Flux 0 or π in the Hubbard model with exchange on the staggered dimer ladder

Spin-½ electrons move on an infinite one-dimensional lattice with sites A, B, C and D in each cell. Each cell's bonds, with the far end's cell offset in brackets, are of three types:
  α (strong legs): A–B, D–C(1), with t = 1, J = 2
  β (weak legs): C–D, B–A(1), with t = 0.5, J = 0.5
  γ (rungs): A–C, B–D, with t = 1, J = 2
Each site has three bonds.

  H = Σ_bonds [−t T_ij + J S_i·S_j] + Σ_sites U d_i,

with T_ij = Σ_σ (c†_iσ c_jσ + h.c.), n_i = n_i↑ + n_i↓, d_i = n_i↑ n_i↓ and S_i the spin at i. Here U = 8. In a second model t has the opposite sign on A–B and D–C(1), in every cell. Which has the lower ground-state energy per site e, at n = 1/4, 1/2, 3/4, 1 and 5/4 electrons per site?

Bounds are rounded outwards (lower ones down, upper ones up). Gaps come from the printed numbers.

Only the product of signs around a ring matters. The mean diagonal element of the k-th power of the matrix −t_ij sums closed walks of k steps. For k = 2 to 6 it is 2.25, 0, 10.0625, 0 and 51.890625 in the first model, and 2.25, 0, 6.0625, 0 and 17.390625 in the second, so rings of four sites tell them apart.

Lower bounds come from Anderson's argument. In a symmetry-averaged state equivalent terms have equal means, so one cell of H − μ Σ n_i has the same mean as any cluster operator h with the same total coefficient for each type of term. That mean is at least the lowest level of h over all particle numbers. All sites are equivalent. In the second model the symmetries may change signs of c, so within a type a hopping on a reversed bond counts with a minus sign. The coefficients are optimized on the sites A0 B0 C0 D0, and then on A0 B0 C0 D0 A1 B1 C1 D1, there with T_ij and S_i·S_j allowed on further pairs, in 7 s a point. Sites are named by position, so B1 is site B of cell 1. Upper bounds are from matrix-product states of bond dimension up to 56. The gap between the two is given relative to the energy that the upper bound gains over uncorrelated sites, filled at random so as to minimize just the on-site terms.

For the first model at n = 3/4, with sites numbered from 1 as listed, the coefficients on four sites, at μ = −0.59, round to
  h = −2 T_12 − T_34 − 2(T_13 + T_24)/2 + 4 S_1·S_2 + S_3·S_4 + 4(S_1·S_3 + S_2·S_4)/2 + 19.23(d_1 + d_2)/2 + 12.77(d_3 + d_4)/2 + 2.58(n_1 + n_2)/2 − 0.22(n_3 + n_4)/2.
With 0, 1, 2, … electrons the lowest levels are about 0.00, −1.93, −3.919, −3.31, −3.913, 3.20, 10.43, 23.64, 36.72. The proved minimum gives e ≥ [−3.9193 − 0.59 × 3]/4 ≥ −1.423. A separate certificate, not shown, has less rounded coefficients, and its own minimum over all particle numbers gives −1.422.

For the second, the coefficients on four sites, at μ = −1.25, round to
  h = 2 T_12 − T_34 − 2(T_13 + T_24)/2 + 4 S_1·S_2 + S_3·S_4 + 4(S_1·S_3 + S_2·S_4)/2 + 23.39(d_1 + d_2)/2 + 8.61(d_3 + d_4)/2 + 4.4(n_1 + n_2)/2 + 0.6(n_3 + n_4)/2.
The levels are about 0.00, −0.90, −1.610, −1.605, −1.601, 4.13, 10.03, 26.02, 42.00. The proved minimum gives e ≥ [−1.6099 − 1.25 × 3]/4 ≥ −1.340. A separate certificate with less rounded coefficients gives −1.339.

The table's other lower bounds, including all those on 8 sites, come from separate certificates that are not shown. Unless stated otherwise, what follows uses the better lower bound in each row.
n | model | lower bound, 4 sites | lower bound, 8 sites | upper bound | uncorrelated sites | gap
1/4 | first | −0.638 | −0.632 | −0.593 | 0 | 6.6%
1/4 | second | −0.507 | −0.482 | −0.456 | 0 | 5.7%
1/2 | first | −1.275 | −1.045 | −0.991 | 0 | 5.4%
1/2 | second | −1.014 | −0.889 | −0.861 | 0 | 3.3%
3/4 | first | −1.422 | −1.184 | −1.143 | 0 | 3.6%
3/4 | second | −1.339 | −1.229 | −1.175 | 0 | 4.6%
1 | first | −1.561 | −1.241 | −1.204 | 0 | 3.1%
1 | second | −1.600 | −1.255 | −1.220 | 0 | 2.9%
5/4 | first | 0.578 | 0.816 | 0.857 | 2.000 | 3.6%
5/4 | second | 0.661 | 0.771 | 0.825 | 2.000 | 4.6%

The second energy minus the first lies, at
  n = 1/4: between −0.482 + 0.593 = 0.111 and −0.456 + 0.632 = 0.176, so the first model is lower.
  n = 1/2: between −0.889 + 0.991 = 0.102 and −0.861 + 1.045 = 0.184, so the first model is lower.
  n = 3/4: between −1.229 + 1.143 = −0.086 and −1.175 + 1.184 = 0.009, so these bounds do not decide. The trial energies differ by −0.032.
  n = 1: between −1.255 + 1.204 = −0.051 and −1.220 + 1.241 = 0.021, so these bounds do not decide. The trial energies differ by −0.016.
  n = 5/4: between 0.771 − 0.857 = −0.086 and 0.825 − 0.816 = 0.009, so these bounds do not decide. The trial energies differ by −0.032.
The 4-site bounds already decide n = 1/4.